LiHe₄¹⁰⁺ as a regular pentagon, lowest π state: a lower bound from the local energy, built term by term

An electron moves around these fixed nuclei, with positions (x, y, z) in bohr:
  1: charge 3 at (2.31, 0, 0)
  2: charge 2 at (−0.04, 3.24, 0)
  3: charge 2 at (−3.84, 2, 0)
  4: charge 2 at (−3.84, −2, 0)
  5: charge 2 at (−0.04, −3.24, 0)
E is the lowest level that is odd in z. In atomic units, without the constant repulsion between the nuclei, H = −∇²/2 + V, where V is the sum over the nuclei of −(charge)/(distance from the nucleus). The lowest such state is χ = z times a positive function, as it has no nodes beyond those that its symmetry forces. Since ∇²χ = 0, ∇²(χf) = χΔf, where Δf = ∇²f + 2∇χ·∇f/χ.
A variational calculation with many Gaussians gives E ≈ −2.742 (computed). The task is to prove a lower bound without a basis set.

Terms that are alike share a coefficient, and are written as sums:
  Σ is over all the nuclei
  Σ_A is over nucleus 1
  Σ_B is over nuclei 2 and 5
  Σ_C is over nuclei 3 and 4
  Σ_K is over the pairs (1, 2) and (1, 5), 4.0 apart
  Σ_L is over the pairs (2, 3) and (5, 4), 4.0 apart
  Σ_M is over the pair (3, 4), 4.0 apart
Inside a sum, a is the electron's distance from the first nucleus and b from the second. So |∇a| = 1 and Δa = 4/a, and c = ∇a·∇b is the cosine of the angle between the directions to the two nuclei. Also r² = x² + y² + z².

The local energy of φ = χ exp(−S) is
  W = Hφ/φ = V + ΔS/2 − |∇S|²/2.
For any state ψ of this symmetry, integration by parts gives ⟨ψ|H − W|ψ⟩ = ∫|∇ψ − ψ∇φ/φ|²/2 ≥ 0, so E ≥ inf W (Barta's inequality). Here S must be finite inside the region. It may have cusps, but no kink across a surface, which would add a delta function to W. W is concave in the coefficients of S, so optimizing them is a convex problem with one constraint for each configuration, and only a few constraints are active. Adding a multiple of f to S changes W at the rate Δf/2 − ∇S·∇f. It can raise the best bound by at most its coefficient times the sum of these rates, weighted by the active constraints' Lagrange multipliers. Limits are for ε → 0⁺. Where W diverges, the constraint is that its leading coefficient is not negative, and the rates are those of that coefficient. The rates use the printed coefficients. Multipliers and optimized values are only computed. The multipliers add up to 1, apart from those where W diverges, and negligible ones are left out. “Proved” means that W ≥ the bound was verified for all configurations by interval arithmetic on boxes, with 1/r as a coordinate far away, and with each pole bounded through its coefficient. Proved bounds are rounded down, and the gaps and their percentages come from the bounds and E as printed.

Start with S = α Σ_A(a) + β Σ_B(a) + γ Σ_C(a), a product of orbitals on all the nuclei. W's poles at the nuclei must not be negative, so α ≥ 3/2, β ≥ 1 and γ ≥ 1. But far away all the ∇a are parallel, so |∇S|² tends to at least 121/4, and the best bound is only −121/8. S needs each cusp only near its own nucleus.

Each new term comes from a scan of simple ones, with additive constants sized from the variational calculation. Every candidate in turn is added, with all the coefficients roughly optimized, and one is picked by how close its bound comes to the computed E, with a penalty for a long formula. The other candidates shown are sampled afterwards, favouring those that gain, but leaving out any that beat it or nearly tie. Pairs of the candidates shown are tried too, though some may be skipped. A pair is kept only if it looks clearly better than those tried that include the term picked and have no tiny coefficient. The search also tries dropping a term that it added earlier. These tries are reported only when they are adopted.

Round 1. About 300 candidates are tried for a term δf, including these:
  f = x²y²/(2 + r²)³, Δf = 2x²/(2 + r²)³ + 2y²/(2 + r²)³ − 78x²y²/(2 + r²)⁴ + 48r²x²y²/(2 + r²)⁵.
  f = ln(Σ_A(exp(−3a)) + 0.5 Σ_B(exp(−3a)) + Σ_C(exp(−3a))).
  f = ln(Σ(exp(−0.8a))), for which, with m for the sum, ∇m = Σ((−0.8 exp(−0.8a))∇a), Δm = Σ((0.64 − 3.2/a) exp(−0.8a)) and Δf = Δm/m − |∇m|²/m².
  f = ln(Σ(exp(−3a))), for which, with m for the sum, ∇m = Σ((−3 exp(−3a))∇a), Δm = Σ((9 − 12/a) exp(−3a)) and Δf = Δm/m − |∇m|²/m².
  f = ln(Σ_A(exp(−2a)) + Σ_B(exp(−2a)) + 2 Σ_C(exp(−2a))).
With all the coefficients optimized again:
  f | best δ | bound
  x²y²/(2 + r²)³ | no gain (meaning under about 1% of what is left to gain)
  ln(Σ_A(exp(−3a)) + 0.5 Σ_B(exp(−3a)) + Σ_C(exp(−3a))) | −0.31 | −3.51
  ln(Σ(exp(−0.8a))) | −1.4 | −2.83
  ln(Σ(exp(−3a))) | −0.30 | −3.50
  ln(Σ_A(exp(−2a)) + Σ_B(exp(−2a)) + 2 Σ_C(exp(−2a))) | −0.47 | −3.12
Keep ln(Σ(exp(−0.8a))), so that S = α Σ_A(a) + β Σ_B(a) + γ Σ_C(a) + δ ln(Σ(exp(−0.8a))).
With δ = −1.4, γ = 0.09, β = −0.02 and α = 0.56, E ≥ −2.831 is proved, which leaves a gap of 0.089 to the computed E.
At the optimum, the active constraints are:
  (1) (1.24, 0, 1.37), 1.7 from nucleus 1: multiplier 0.71
  (2) (3.23, 0, 0), 0.92 from nucleus 1: multiplier 0.26
  (3) (−0.3, 3.6, 0), 0.44 from nucleus 2: multiplier 0.03

Round 2. About 290 candidates are tried for a term ηf, including these:
  f = ln(Σ_A(exp(−1.2a)) + 5 Σ_B(exp(−1.2a)) + Σ_C(exp(−1.2a))).
  f = Σ_A(ln(1 + a)), Δf = Σ_A(4/(a(1 + a)) − 1/(1 + a)²).
  f = ln(30 Σ_A(exp(−0.8a)) + Σ_B(exp(−0.8a)) + Σ_C(exp(−0.8a))).
  f = Σ_M(ln(5 + ab)), Δf = Σ_M(4a/(b(5 + ab)) + 4b/(a(5 + ab)) + 2c/(5 + ab) − a²/(5 + ab)² − b²/(5 + ab)² − 2abc/(5 + ab)²).
  f = Σ_A(ln(5 + a)), Δf = Σ_A(4/(a(5 + a)) − 1/(5 + a)²).
The rates are left out, because not all their weighted sums are reliable.
With all the coefficients optimized again:
  f | best η | bound
  ln(Σ_A(exp(−1.2a)) + 5 Σ_B(exp(−1.2a)) + Σ_C(exp(−1.2a))) | 0.25 | −2.804
  Σ_A(ln(1 + a)) | −0.17 | −2.820
  ln(30 Σ_A(exp(−0.8a)) + Σ_B(exp(−0.8a)) + Σ_C(exp(−0.8a))) | −1.2 | −2.807
  Σ_M(ln(5 + ab)) | no gain
  Σ_A(ln(5 + a)) | −2.0 | −2.816
Keep ln(Σ_A(exp(−1.2a)) + 5 Σ_B(exp(−1.2a)) + Σ_C(exp(−1.2a))), so that S = α Σ_A(a) + β Σ_B(a) + γ Σ_C(a) + δ ln(Σ(exp(−0.8a))) + η ln(Σ_A(exp(−1.2a)) + 5 Σ_B(exp(−1.2a)) + Σ_C(exp(−1.2a))).
With η = 0.25, δ = −1.8, γ = 0.06, β = 0.014 and α = 0.526, E ≥ −2.807 is proved, which leaves a gap of 0.065.
At the optimum, the active constraints are:
  (1) (0.92, 0.65, 1.27), 2.0 from nucleus 1: multiplier 0.69
  (2) (3.23, 0.02, 0.01), 0.92 from nucleus 1: multiplier 0.29
  (3) (−0.6, 3.8, 0), 0.79 from nucleus 2: multiplier 0.02

Round 3. About 290 candidates are tried for a term ζf, including these:
  f = Σ_K(ln(a + b)), Δf = Σ_K(4/(a(a + b)) + 4/(b(a + b)) − 2(1 + c)/(a + b)²).
  f = Σ_B(ln(2 + a²)), Δf = Σ_B(10/(2 + a²) − 4a²/(2 + a²)²).
  f = ln(Σ_A(exp(−0.8a)) + Σ_B(exp(−0.8a)) + 30 Σ_C(exp(−0.8a))).
  f = x²/√(5 + r²), Δf = −9x²/((5 + r²)√(5 + r²)) + 3r²x²/((5 + r²)²√(5 + r²)) + 2/√(5 + r²).
  f = ln(Σ_A(exp(−0.8a)) + 30 Σ_B(exp(−0.8a)) + Σ_C(exp(−0.8a))).
  f = Σ_B(√(5 + a²)), Δf = Σ_B(5/√(5 + a²) − a²/((5 + a²)√(5 + a²))).
  f = Σ_L(ab/(a + b)), Δf = Σ_L(4a/(b(a + b)) + 4b/(a(a + b)) + 2c/(a + b) − 2a(3 + c)/(a + b)² − 2b(3 + c)/(a + b)² + 4ab(1 + c)/(a + b)³).
With all the coefficients optimized again:
  f | rates at (1), (2), (3) | weighted sum | best ζ | bound
  Σ_K(ln(a + b)) | 0.031, −0.26, −0.29 | −0.060 | −0.28 | −2.791
  Σ_B(ln(2 + a²)) | 0.289, −0.725, 0.488 | −0.0011 | no gain
  ln(Σ_A(exp(−0.8a)) + Σ_B(exp(−0.8a)) + 30 Σ_C(exp(−0.8a))) | −0.21, 0.12, −0.36 | −0.12 | −0.10 | −2.797
  x²/√(5 + r²) | 0.61, −2.3, 0.0061 | −0.25 | −0.045 | −2.799
  ln(Σ_A(exp(−0.8a)) + 30 Σ_B(exp(−0.8a)) + Σ_C(exp(−0.8a))) | −0.17, 0.55, −0.78 | 0.027 | 0.14 | −2.802
  Σ_B(√(5 + a²)) | 0.644, −1.44, −0.512 | 0.017 | no gain
  Σ_L(ab/(a + b)) | 0.425, −1.07, 0.147 | −0.014 | −0.16 | −2.803
Keep Σ_K(ln(a + b)), so that S = α Σ_A(a) + β Σ_B(a) + γ Σ_C(a) + δ ln(Σ(exp(−0.8a))) + η ln(Σ_A(exp(−1.2a)) + 5 Σ_B(exp(−1.2a)) + Σ_C(exp(−1.2a))) + ζ Σ_K(ln(a + b)).
With ζ = −0.3, η = 0.3, δ = −2.1, γ = 0.05, β = 0.086 and α = 0.47, E ≥ −2.793 is proved, which leaves a gap of 0.051.
At the optimum, the active constraints are:
  (1) (0.9, 0.7, 0.9), 1.8 from nucleus 1: multiplier 0.63
  (2) (3.33, 0, 0), 1.0 from nucleus 1: multiplier 0.3
  (3) (−5.7, 2.4, 0), 1.9 from nucleus 3: multiplier 0.07

Round 4. About 290 candidates are tried for a term κf, including these:
  f = Σ_K(1/(a² + b²)), Δf = Σ_K(−20/(a² + b²)² + 8a²/(a² + b²)³ + 8b²/(a² + b²)³ + 16abc/(a² + b²)³).
  f = Σ_L(ln(a + b)), Δf = Σ_L(4/(a(a + b)) + 4/(b(a + b)) − 2(1 + c)/(a + b)²).
  f = ln(30 Σ_A(exp(−1.2a)) + Σ_B(exp(−1.2a)) + Σ_C(exp(−1.2a))).
  f = ln(30 Σ_A(exp(−2a)) + Σ_B(exp(−2a)) + Σ_C(exp(−2a))).
  f = Σ_M(ab/(1 + a + b)), Δf = Σ_M(4a/(b(1 + a + b)) + 4b/(a(1 + a + b)) + 2c/(1 + a + b) − 2a(3 + c)/(1 + a + b)² − 2b(3 + c)/(1 + a + b)² + 4ab(1 + c)/(1 + a + b)³).
With all the coefficients optimized again:
  f | rates at (1), (2), (3) | weighted sum | best κ | bound
  Σ_K(1/(a² + b²)) | −0.040, 0.042, 0.0077 | −0.012 | −1.0 | −2.786
  Σ_L(ln(a + b)) | 0.275, −0.409, −0.507 | 0.015 | 0.14 | −2.790
  ln(30 Σ_A(exp(−1.2a)) + Σ_B(exp(−1.2a)) + Σ_C(exp(−1.2a))) | −0.11, −0.20, 1.0 | −0.059 | −0.46 | −2.774
  ln(30 Σ_A(exp(−2a)) + Σ_B(exp(−2a)) + Σ_C(exp(−2a))) | −0.19, −0.33, 1.7 | −0.10 | −0.18 | −2.779
  Σ_M(ab/(1 + a + b)) | 0.376, −0.731, −0.506 | −0.018 | −0.43 | −2.787
Keep ln(30 Σ_A(exp(−1.2a)) + Σ_B(exp(−1.2a)) + Σ_C(exp(−1.2a))), so that S = α Σ_A(a) + β Σ_B(a) + γ Σ_C(a) + δ ln(Σ(exp(−0.8a))) + η ln(Σ_A(exp(−1.2a)) + 5 Σ_B(exp(−1.2a)) + Σ_C(exp(−1.2a))) + ζ Σ_K(ln(a + b)) + κ ln(30 Σ_A(exp(−1.2a)) + Σ_B(exp(−1.2a)) + Σ_C(exp(−1.2a))).
With κ = −0.46, ζ = −0.42, η = 0.1, δ = −1.23, γ = 0.063, β = 0.112 and α = 0.369, E ≥ −2.776 is proved, which leaves a gap of 0.034.
At the optimum, the active constraints are:
  (1) (0.7, 0, 2), 2.6 from nucleus 1: multiplier 0.36
  (2) (3.3, 0, 0), 0.99 from nucleus 1: multiplier 0.28
  (3) (1.4, 1.1, 0), 1.4 from nucleus 1: multiplier 0.22
  (4) (0.6, 0.6, 0), 1.8 from nucleus 1: multiplier 0.13
  (5) (−6.7, 2.3, 0), 2.9 from nucleus 3: multiplier 0.01
  (6) (2.31 + ε, 0, 0), on nucleus 1: εW → 2α − 1.46δ − 2.22η + 0.999ζ − 2.4κ − 3 (to three digits), multiplier 0.032

Round 5. About 280 candidates are tried for a term νf, including these:
  f = Σ_L(a/(a + b)), Δf = Σ_L(4/(a(a + b)) − 2(3 + c)/(a + b)² − 4a/(b(a + b)²) + 4a(1 + c)/(a + b)³).
  f = ln(Σ_A(exp(−0.8a)) + Σ_B(exp(−0.8a)) + 30 Σ_C(exp(−0.8a))).
  f = Σ_L(1/(a² + b²)), Δf = Σ_L(−20/(a² + b²)² + 8a²/(a² + b²)³ + 8b²/(a² + b²)³ + 16abc/(a² + b²)³).
  f = ln(Σ_A(exp(−1.2a)) + Σ_B(exp(−1.2a)) + 2 Σ_C(exp(−1.2a))).
  f = Σ_M(ln(a² + b²)), Δf = Σ_M(20/(a² + b²) − 4a²/(a² + b²)² − 4b²/(a² + b²)² − 8abc/(a² + b²)²).
  f = ln(Σ(exp(−3a))).
  f = Σ_L((a − b)³), Δf = Σ_L(−12a²/b + 48a + 12b²/a − 48b − 12ac + 12bc).
With all the coefficients optimized again:
  f | rates at (1), (2), (3), (4), (5), (6) | weighted sum | best ν | bound
  Σ_L(a/(a + b)) | −0.042, −0.000035, 0.075, 0.0030, 0.060, 0 | 0.0024 | no gain
  ln(Σ_A(exp(−0.8a)) + Σ_B(exp(−0.8a)) + 30 Σ_C(exp(−0.8a))) | −0.021, 0.22, −0.36, −0.63, 1.0, −1.1 | −0.13 | −0.19 | −2.757
  Σ_L(1/(a² + b²)) | 0.0013, 0.012, −0.013, −0.024, 0.015, 0 | −0.0020 | no gain
  ln(Σ_A(exp(−1.2a)) + Σ_B(exp(−1.2a)) + 2 Σ_C(exp(−1.2a))) | 0.72, −0.23, −0.25, −0.034, 1.5, −2.4 | 0.074 | 0.25 | −2.760
  Σ_M(ln(a² + b²)) | 0.10, −0.41, 0.21, 0.45, −0.54, 0 | 0.021 | no gain
  ln(Σ(exp(−3a))) | 1.8, −0.70, −0.54, 0.19, 3.7, −6.0 | 0.20 | 0.020 | −2.772
  Σ_L((a − b)³) | −10.8, 23.4, 6.45, −12.8, −28.6, 0 | 2.1 | 0.0027 | −2.771
Keep ln(Σ_A(exp(−0.8a)) + Σ_B(exp(−0.8a)) + 30 Σ_C(exp(−0.8a))), so that S = α Σ_A(a) + β Σ_B(a) + γ Σ_C(a) + δ ln(Σ(exp(−0.8a))) + η ln(Σ_A(exp(−1.2a)) + 5 Σ_B(exp(−1.2a)) + Σ_C(exp(−1.2a))) + ζ Σ_K(ln(a + b)) + κ ln(30 Σ_A(exp(−1.2a)) + Σ_B(exp(−1.2a)) + Σ_C(exp(−1.2a))) + ν ln(Σ_A(exp(−0.8a)) + Σ_B(exp(−0.8a)) + 30 Σ_C(exp(−0.8a))).
With ν = −0.2, κ = −0.56, ζ = −0.33, η = 0.12, δ = −0.92, γ = 0.01, β = 0.144 and α = 0.3402, E ≥ −2.758 is proved, which leaves a gap of 0.016.

So far, S = 0.3402 Σ_A(a) + 0.144 Σ_B(a) + 0.01 Σ_C(a) − 0.92 ln(Σ(exp(−0.8a))) + 0.12 ln(Σ_A(exp(−1.2a)) + 5 Σ_B(exp(−1.2a)) + Σ_C(exp(−1.2a))) − 0.33 Σ_K(ln(a + b)) − 0.56 ln(30 Σ_A(exp(−1.2a)) + Σ_B(exp(−1.2a)) + Σ_C(exp(−1.2a))) − 0.2 ln(Σ_A(exp(−0.8a)) + Σ_B(exp(−0.8a)) + 30 Σ_C(exp(−0.8a)))
gives E ≥ −2.758. The gap is 0.58% of the binding energy, −E.

The search went further. Those steps are left out, as each gained little or was not proved, but they did lead to a better bound. The best one proved is E ≥ −2.7557, which leaves a gap of 0.014, and comes from
  S = 0.3523 Σ_A(a) + 0.123 Σ_B(a) + 0.033 Σ_C(a) − 0.827 ln(Σ(exp(−0.8a))) + 0.075 ln(Σ_A(exp(−1.2a)) + 5 Σ_B(exp(−1.2a)) + Σ_C(exp(−1.2a))) − 0.38 Σ_K(ln(a + b)) − 0.6 ln(30 Σ_A(exp(−1.2a)) + Σ_B(exp(−1.2a)) + Σ_C(exp(−1.2a))) − 0.17 ln(Σ_A(exp(−0.8a)) + Σ_B(exp(−0.8a)) + 30 Σ_C(exp(−0.8a))) − 1.4x²y²/(5 + r²)³.